Inner projections for two particles on a 3-sphere, with van der Waals repulsion

Two spin-½ fermions on the surface of a 3-sphere in ℝ⁴ have H = −½(∇₁² + ∇₂²) + V, with V = 20/r⁶ along the chord r, for unit radius. E is the second level of symmetry ³Pᵉ, whose states are functions of r times x₁y₂ − x₂y₁.

Bounds are rounded outwards (lower ones down, upper ones up). Gaps come from the printed numbers.

Write the state as f(r) times the free state with orbital momenta 1 and 1. On f, H = 3 + K + V, and means ⟨…⟩ have the weight r⁴(4 − r²)^(3/2) on [0, 2]. Here Krᵏ = ¼k(k + 8) rᵏ − k(k + 3) rᵏ⁻², so Kr = −4/r + (9/4)r, Kr² = −10 + 5r² and Kr³ = −18r + (33/4)r³. Its levels are 0, 5, 12, 21, … ⟨Krᵏ⟩ = 0 and ⟨r⟩ = μ = (4096/945)/π ≈ 1.379680 give ⟨r⁻¹⟩ = (9/16)μ, ⟨r²⟩ = 2, ⟨r³⟩ = (24/11)μ, ⟨r⁴⟩ = 14/3, ⟨r⁵⟩ = (768/143)μ, ⟨r⁶⟩ = 12, ⟨r⁷⟩ = (2048/143)μ, ⟨r⁸⟩ = 33, ⟨r⁹⟩ = (98304/2431)μ, ⟨r¹⁰⟩ = 286/3, ⟨r¹¹⟩ = (5505024/46189)μ and ⟨r¹²⟩ = 286.

Schwarz's inequality gives V ≥ |g⟩⟨g|/⟨g²/V⟩ for any g. Choosing g = (K − ε)f makes this weaker repulsion solvable: it lifts as many of K's levels above ε as the quadratic form G = ⟨fg⟩ + ⟨g²/V⟩ has negative directions. Try f = 1 − (1/2)r², with Kf = 5 − (5/2)r² and 1/V = r⁶/20:
⟨f²⟩ = ⟨1 − r² + (1/4)r⁴⟩ = 1 − 2 + 7/6 = 1/6
⟨r⁶f²⟩ = ⟨r⁶ − r⁸ + (1/4)r¹⁰⟩ = 12 − 33 + 143/6 = 17/6.
So G = (17/120)(ε − 5)² − (1/6)(ε − 5), negative from 5.000 to 6.176. Hence E − 3 ≥ 6.176.

At ε = 11.28, one of two levels must be lifted:
f = 1 − 3.703r + 4.31r² − 1.475r³
g = 14.812/r − 54.38 + 59.98809r − 27.0668r² + 4.46925r³
⟨fg⟩ ≈ −0.12994
⟨g²/V⟩ ≈ 0.12946.
G ≈ −0.00048 < 0, so E − 3 ≥ 11.28. Bazley's projection on 2, 3, 4, 8 and 16 of K's eigenfunctions gives 9.290, 11.088, 11.178, 11.4251 and 11.428707.

Building f from the first n of 1, r, r², …, with Rayleigh–Ritz in r, r², r³, …, encloses E − 3. Gaps are relative to V's shift of this level, about 6.43.
n | lower | upper | gap | time
3 | 9.59 | 19.19 | 149% | 10 ms
4 | 11.28 | 11.72 | 6.8% | 10 ms
6 | 11.416 | 11.448 | 0.50% | 30 ms
8 | 11.4255 | 11.4327 | 0.11% | 40 ms
12 | 11.42867 | 11.42893 | 0.0040% | 70 ms
16 | 11.4287141 | 11.4287233 | 0.00014% | 0.12 s
24 | 11.428717711 | 11.428717742 | 4.8×10⁻⁷% | 0.26 s
So 14.428717711 ≤ E ≤ 14.428717742.